Two electrons in an elliptic quantum dot

Two electrons in a trap with frequencies 1 and 1.8 have the relative Hamiltonian H = p² + ¼[x² + 3.24y²] + λ/r on ℝ², in oscillator units, with λ = 6. E₁ ≤ E₂ ≤ … are its singlet levels that are even in x and even in y.

Bounds, including ρ, are rounded outwards (lower ones down, upper ones up). Gaps come from the printed numbers.

At λ = 0, the levels (i + ½) + 1.8(j + ½), with i even and j even, begin with 1.4 at (0, 0), 3.4 at (2, 0), 5 at (0, 2), 5.4 at (4, 0), 7 at (2, 2), 7.4 at (6, 0) and 8.6 at (0, 4). The tangent 6/r ≥ 9/2.32 − 3r²/2.32³ takes 0.9610 off each squared trap frequency, leaving modes 0.1975 and 1.5096. So E₁ ≥ 4.732 from 3.8793 + 0.5 × 0.1975 + 0.5 × 1.5096 and E₂ ≥ 5.127 from 3.8793 + 2.5 × 0.1975 + 0.5 × 1.5096.

Trial functions are rᵏ cos lθ exp(−0.325r²), with θ the angle from the x axis and |l| ≤ k ≤ D, where the two lowest powers of l = 0 enter only as 1 + λr to keep ⟨H²⟩ finite. H sends rᵏ to (l² − k²)rᵏ⁻² + λrᵏ⁻¹ + (1.3k + 1.3)rᵏ + (0.3875 − 0.56 cos²θ)rᵏ⁺², and between l = 0, 2 and 4, cos²θ has diagonal 1/2, 1/2, 1/2 and couplings √(1/8) and 1/4.

Levels rise with λ, and if Eₙ₊₁ ≥ ρ, a state with mean η < ρ and variance σ² proves Eₙ ≥ η − σ²/(ρ − η). So start from E₇ ≥ 8.6, and raise λ while the Ritz value of E₆ (D = 28) stays under that.
λ | Ritz values just below η | η − σ²/(ρ − η) | from here on
2.1 | 4.87, 6.26, 6.86, 7.96 | 8.5394 − (2.5×10⁻¹³)/(8.6 − 8.5394) | E₆ ≥ 8.539
3.4 | 4.24, 5.65, 6.88, 7.63 | 8.4899 − (4.1×10⁻¹⁴)/(8.539 − 8.4899) | E₅ ≥ 8.489
5 | 5.07, 6.53, 7.61 | 8.4329 − (2.7×10⁻¹⁴)/(8.489 − 8.4329) | E₄ ≥ 8.432

At λ = 6, take ρ = 8.432. On the lowest three Ritz vectors, each negative eigenvalue μ of H − ρ against (H − ρ)² gives one of Lehmann's lower bounds ρ + 1/μ, from E₃ down. E₁'s gap is relative to its Coulomb shift 4.13.
D | functions | E₃ | E₂ | E₁ | σ² for E₁ | gap | time
4 | 8 | [7.08, 8.39] | [5.53, 7.23] | [−13.45, 5.56] | 0.13 | 460% | 7 ms
6 | 15 | [7.38, 8.11] | [6.76, 7.05] | [5.5243, 5.5307] | 0.012 | 0.15% | 10 ms
8 | 24 | [7.92, 8.06] | [7.012, 7.026] | [5.52881, 5.52909] | 0.00075 | 0.0068% | 10 ms
12 | 48 | [8.0482, 8.0493] | [7.023980, 7.024032] | [5.52900856, 5.52900913] | 1.6×10⁻⁶ | 1.4×10⁻⁵% | 30 ms
16 | 80 | [8.0492175, 8.0492209] | [7.02402577, 7.02402590] | [5.529009014, 5.529009016] | 2.5×10⁻⁹ | 4.8×10⁻⁸% | 40 ms
Neither 3.4 nor 5.127 could have served as Temple's ρ for E₁. E₁'s trial state has weights 0.6278, 0.3396, 0.0307, 0.0018 in l = 0, 2, 4, 6, and under 0.0001 in each other l.